A particle in a wavy disc with the harmonics 2, 3 and 5

A hard wall follows (0.6ρ cos t, ρ sin t), with ρ = 1 + 0.1 cos 2t + 0.1 cos 3t − 0.05 cos 5t. Bound the lowest eigenvalue λ of the continuum −∇² inside.

Bounds, including those on the sums u and v, are rounded outwards (lower ones down, upper ones up). Percentages come from the printed bounds.

The area is 0.60675π, so Faber–Krahn gives λ ≥ 9.531. In polar coordinates, these two sums solve −∇²ψ = k²ψ exactly, for k = 3.14 and 3.3:

u = J₀(3.14r) + 0.11 J₁(3.14r) cos θ − 0.46 J₂(3.14r) cos 2θ + 0.15 J₃(3.14r) cos 3θ − 0.01 J₄(3.14r) cos 4θ − 2.7 J₅(3.14r) cos 5θ
v = J₀(3.3r) + 0.08 J₁(3.3r) cos θ − 0.3 J₂(3.3r) cos 2θ + 0.26 J₃(3.3r) cos 3θ − 0.31 J₄(3.3r) cos 4θ − 2.6 J₅(3.3r) cos 5θ

Along the part of the wall that symmetry doesn't repeat, with each term rounded to three decimals and left out if that gives zero:

t | r, θ | u on the wall | v on the wall
0° | 0.690, 0.0° | 0.129 + 0.062 − 0.179 + 0.023 − 0.028 = 0.007 | 0.068 + 0.044 − 0.123 + 0.046 − 0.017 − 0.033 = −0.015
15° | 0.726, 24.1° | 0.066 + 0.055 − 0.126 + 0.008 + 0.018 = 0.021 | 0.004 + 0.038 − 0.086 + 0.016 + 0.002 + 0.021 = −0.005
30° | 0.788, 43.9° | −0.036 + 0.040 − 0.008 − 0.021 + 0.001 + 0.039 = 0.015 | −0.098 + 0.027 − 0.005 − 0.041 + 0.026 + 0.047 = −0.044
45° | 0.795, 59.0° | −0.047 + 0.028 + 0.096 − 0.032 − 0.022 = 0.023 | −0.109 + 0.019 + 0.065 − 0.062 + 0.015 − 0.027 = −0.099
60° | 0.756, 70.9° | 0.016 + 0.019 + 0.154 − 0.024 − 0.042 = 0.123 | −0.046 + 0.013 + 0.105 − 0.047 − 0.005 − 0.050 = −0.030
75° | 0.777, 80.9° | −0.018 + 0.009 + 0.191 − 0.014 − 0.001 − 0.034 = 0.133 | −0.080 + 0.006 + 0.130 − 0.027 − 0.020 − 0.041 = −0.032
90° | 0.900, 90.0° | −0.196 + 0.221 − 0.001 = 0.024 | −0.250 + 0.146 − 0.040 = −0.144
105° | 1.010, 99.1° | −0.313 − 0.005 + 0.212 + 0.023 − 0.001 + 0.105 = 0.021 | −0.351 − 0.003 + 0.135 + 0.044 − 0.045 + 0.123 = −0.097
120° | 0.985, 109.1° | −0.290 − 0.011 + 0.176 + 0.041 + 0.131 = 0.047 | −0.333 − 0.006 + 0.113 + 0.077 − 0.012 + 0.155 = −0.006
135° | 0.854, 121.0° | −0.134 − 0.025 + 0.101 + 0.038 + 0.001 + 0.030 = 0.011 | −0.192 − 0.017 + 0.068 + 0.072 + 0.019 + 0.036 = −0.014
150° | 0.726, 136.1° | 0.067 − 0.043 − 0.007 + 0.018 + 0.001 − 0.027 = 0.009 | 0.005 − 0.030 − 0.005 + 0.034 + 0.020 − 0.032 = −0.008
165° | 0.653, 155.9° | 0.195 − 0.058 − 0.112 − 0.006 − 0.011 = 0.008 | 0.136 − 0.041 − 0.077 − 0.012 + 0.001 − 0.013 = −0.006
180° | 0.630, 180.0° | 0.236 − 0.064 − 0.160 − 0.019 + 0.018 = 0.011 | 0.179 − 0.046 − 0.111 − 0.037 − 0.012 + 0.022 = −0.005

A fine grid with a bound on the second derivative proves u ≥ 0.0028 and v ≤ −0.0038 on the whole wall. As v(0) = 1, a nodal domain of v lies inside, so λ ≤ 3.3² = 10.89. If u were negative somewhere inside, that nodal domain would have the level 3.14², and so by Faber–Krahn an area of at least 0.5865π. For r ≤ 0.15, |Jₘ(x)| ≤ (x/2)ᵐ/m! gives u ≥ J₀(0.471) − 0.040 > 0. The remaining area 0.58425π is too small. So u is positive, and by Barta λ ≥ 3.14² = 9.8596. Linear programs for the coefficients, which must leave a margin for the gaps in the grid, give:

highest order | lower | upper | gap/upper | time
0 | 5.5 | 14.6 | 62% | 0.2 s
1 | 6.1 | 13.3 | 54% | 0.4 s
2 | 8.9 | 11.8 | 25% | 0.3 s
4 | 9.2 | 11.4 | 19% | 0.5 s
7 | 10.02 | 10.74 | 6.7% | 0.7 s
11 | 10.21 | 10.59 | 3.6% | 1.0 s
17 | 10.29 | 10.51 | 2.1% | 1.6 s

The best lower bound, 10.29, beats Faber–Krahn by 8.0%.